The best shape of cluster for the extended Hubbard model on a two-dimensional net with four-rings, hexagons and three sites per cell at n = 1

Spin-½ electrons move on an infinite two-dimensional lattice with sites A, B and C in each cell. Each cell's bonds, with the far end's cell offset in brackets, are of three types:
  α: A–B
  β: B–C, C–A(0,1)
  γ: A–A(1,0), B–B(1,0)
Coordination numbers are 4 for A and B, and 2 for C.

  H = Σ_bonds [−t T_ij + V q_i q_j] + Σ_sites (U/2) q_i²,

with T_ij = Σ_σ (c†_iσ c_jσ + h.c.) and q_i = n_i − 1. Here t = 1, V = 3 and U = 12. There is n = 1 electron per site, and e is the ground-state energy per site.

Which of these clusters of six sites gives the highest lower bound on e? Sites are named by position, so B10 is site B of cell (1,0).
  (a) A01 B01 A11 A21 C30 A31
  (b) A00 B00 C00 A01 A10 A20
  (c) A00 B00 C00 A01 A10 A11
  (d) A01 C10 A11 A21 B21 B31
  (e) A01 A11 B11 B20 C20 A21
  (f) A01 C10 A11 B11 C20 A21
  (g) A01 B01 C10 A11 B11 A21
  (h) A01 B01 C10 A11 B11 C11
  (i) A00 B00 C00 A10 B10 C10

Bounds are rounded outwards (lower ones down, upper ones up), and a tiny safety margin can shift even round values. Gaps come from the printed numbers.

Averaging a ground state over the lattice's symmetries keeps its energy and gives equivalent terms equal means. The equivalent sites are A ~ B. So if a cluster operator h has the same total coefficient, for each type of term, as one cell of H, then 3e = ⟨h⟩, which is at least the lowest level λ of h over all sectors of particle number and Sᶻ. Particle–hole symmetry makes a chemical potential unnecessary. A cluster's means refer to the lowest state of h, or to a mixture if there are several. A cell has one α bond, two β bonds and two γ bonds, so with the sites numbered as listed, equal weights are:
cluster | bonds | shape | weight of a bond (α, β, γ) | of a site (A, C)
(a) | α 12, β 56, γ 13 34 46 | path | 1, 2, 2/3 | 2/5, 1
(b) | α 12, β 23 34, γ 15 56 | path | 1, 1, 1 | 2/5, 1
(c) | α 12, β 23 34, γ 15 46 | path | 1, 1, 1 | 2/5, 1
(d) | α 45, β 23, γ 13 34 56 | tree | 1, 2, 2/3 | 2/5, 1
(e) | α 23, β 45 56, γ 12 26 | tree | 1, 1, 1 | 2/5, 1
(f) | α 34, β 23 56, γ 13 36 | tree | 1, 1, 1 | 1/2, 1/2
(g) | α 12 45, β 34, γ 14 25 46 | 4-ring, two dangling sites | 1/2, 2, 2/3 | 2/5, 1
(h) | α 12 45, β 34 56, γ 14 25 | 4-ring, two dangling sites | 1/2, 1, 1 | 1/2, 1/2
(i) | α 12 45, β 23 56, γ 14 25 | 4-ring, two dangling sites | 1/2, 1, 1 | 1/2, 1/2

Upper bounds come from trial states. Uncorrelated sites, filled at random so as to minimize just the on-site terms, have energy 0. A Hartree–Fock state in a doubled cell (local spins up to 0.48, hardly any net spin) gives e ≤ −0.3520. Separate strips holding 9/10 of the bonds, in matrix-product states of bond dimension 120, give e ≤ −0.3719. A gap is the distance from a lower bound to −0.3719, relative to the energy 0.3719 gained over the uncorrelated sites.

N lists the particle numbers in one optimal mixture, with uncertified probabilities.
cluster | equal weights | optimized weights | gap | N | seconds
(a) | −1.6881 | −1.3348 | 259% | 5 (0.02), 6 (0.96), 7 (0.02) | 0.6
(b) | −1.3085 | −1.0122 | 172% | 6 (0.997), others (0.003) | 0.3
(c) | −1.2908 | −1.1380 | 206% | 5 (0.015), 6 (0.970), 7 (0.015) | 0.3
(d) | −1.5411 | −1.1246 | 202% | 4 (0.114), 6 (0.770), 8 (0.114), others (0.002) | 0.4
(e) | −1.0781 | −0.7917 | 113% | 4 (0.04), 5 (0.01), 6 (0.90), 7 (0.01), 8 (0.04) | 0.3
(f) | −1.0483 | −0.6224 | 67% | 4 (0.05), 6 (0.90), 8 (0.05) | 0.6
(g) | −1.2779 | −0.6263 | 68% | 3 (0.01), 4 (0.02), 5 (0.03), 6 (0.88), 7 (0.03), 8 (0.02), 9 (0.01) | 0.5
(h) | −1.0218 | −0.8913 | 140% | 6 (0.99), others (0.01) | 0.2
(i) | −1.1480 | −0.8528 | 129% | 4 (0.01), 6 (0.98), 8 (0.01) | 0.2

Cluster (f) is best after optimization, while with equal weights (h) is best. More bonds do not settle it: (g) has 6, against 5 in (f). Reweighting helps (g) most, by 0.6516.

The weights of (a) round to
  h = −T_12 − 2 T_56 − 0.8 T_13 − 1.2 T_46 + 4.8 q_1² + 0.94 q_2² + 0.43 q_3² + 0.27 q_4² + 5.56 q_6² + 6 q_5² + 3 q_1 q_2 + 6 q_5 q_6 + 2.35 q_1 q_3 + 0.18 q_3 q_4 + 3.47 q_4 q_6.
With 0, 1, 2, … electrons the lowest levels are about 33.00, 16.88, 6.49, −1.17, −3.72, −4.002, −4.005, −4.002, −3.72, −1.17, 6.49, 16.88, 33.00. The proved minimum gives e ≥ −4.0048/3 ≥ −1.3350. A separate certificate, not shown, has less rounded coefficients, and its own minimum over all particle numbers gives −1.3348.

The weights of (g) round to
  h = −0.04 T_12 − 0.96 T_45 − 2 T_34 − 0.98 T_14 − 0.04 T_25 − 0.98 T_46 + 0.33 q_1² − 0.01 q_2² + 11.09 q_4² + 0.32 q_5² + 0.27 q_6² + 6 q_3² + 3 q_4 q_5 + 6 q_3 q_4 + 3.21 q_1 q_4 + 2.79 q_4 q_6.
The levels are about 33.00, 6.51, −1.69, −1.869, −1.876, −1.877, −1.880, −1.877, −1.876, −1.869, −1.69, 6.51, 33.00. The proved minimum gives e ≥ −1.8797/3 ≥ −0.6266. A separate certificate with less rounded coefficients gives −0.6263.

For (f), h is the sum over rows of the coefficient times the average of the operators.
operators | equal share | mean at equal shares (uncertified) | optimized coefficient, rounded
T_ij on β bonds, total −2:
  T_23 | 1/2 | 0.91 | −1.89
  T_56 | 1/2 | 1.57 | −0.11
T_ij on γ bonds, total −2:
  T_13 | 1/2 | 0.91 | −1
  T_36 | 1/2 | 0.51 | −1
q_i² on A and B, total 12:
  q_1² | 1/4 | 0.11 | 0.14
  q_3² | 1/4 | 0.33 | 10.94
  q_4² | 1/4 | 0.11 | 0.21
  q_6² | 1/4 | 0.25 | 0.71
q_i² on C, total 6:
  q_2² | 1/2 | 0.11 | 5.79
  q_5² | 1/2 | 0.22 | 0.21
q_i q_j on β bonds, total 6:
  q_2 q_3 | 1/2 | −0.10 | 5.84
  q_5 q_6 | 1/2 | −0.21 | 0.16
q_i q_j on γ bonds, total 6:
  q_1 q_3 | 1/2 | −0.10 | 2.57
  q_3 q_6 | 1/2 | −0.08 | 3.43
The terms that leave no choice add −T_34 + 3 q_3 q_4.
The levels are about 33.00, 6.84, −1.10, −1.60, −1.865, −1.858, −1.867, −1.858, −1.865, −1.60, −1.10, 6.84, 33.00. The proved minimum gives e ≥ −1.8673/3 ≥ −0.6225. A separate certificate with less rounded coefficients gives −0.6224. Equal weights let ⟨T_56⟩ exceed ⟨T_23⟩ by 0.66, and the optimum brings both to about 0.92.

The gap 0.2505 of (f) splits among the terms of H by the difference of their uncertified means:
term | coefficient per site | mean in the bound | in the best trial state | part of the gap
T_ij on α bonds | −1/3 | 0.56459 | 0.39454 | 0.0567
T_ij on β bonds | −2/3 | 0.91799 | 0.50820 | 0.2732
T_ij on γ bonds | −2/3 | 0.54572 | 0.33055 | 0.1434
q_i² on A and B | 4 | 0.16327 | 0.07882 | −0.3378
q_i² on C | 2 | 0.08808 | 0.05332 | −0.0695
q_i q_j on α bonds | 1 | −0.04957 | −0.01904 | 0.0305
q_i q_j on β bonds | 2 | −0.07176 | −0.02555 | 0.0924
q_i q_j on γ bonds | 2 | −0.04724 | −0.01652 | 0.0614
These approximate parts add up to 0.2503.

Two shapes can share H, each adding its own λ. Pairing (f) with (c) gives −0.5982, with (e) −0.5985 and with (b) −0.5985, and pairing it with (a), (d), (g), (h) or (i) gains nothing at this precision.

Result: −0.5982 ≤ e ≤ −0.3719, a gap of 61%. The lower bound comes from pairing (f) with (c), by a separate certificate that is not shown. The best mean-field energy found, −0.3520, is too high by 0.0199 to 0.2462.

With U and V set to zero, the optimized bounds become (a) −2.4038, (b) −2.2482, (c) −2.2911, (d) −2.2157, (e) −2.0349, (f) −1.7639, (g) −1.7639, (h) −2.0001 and (i) −2.0001, so now (f) and (g) tie for best.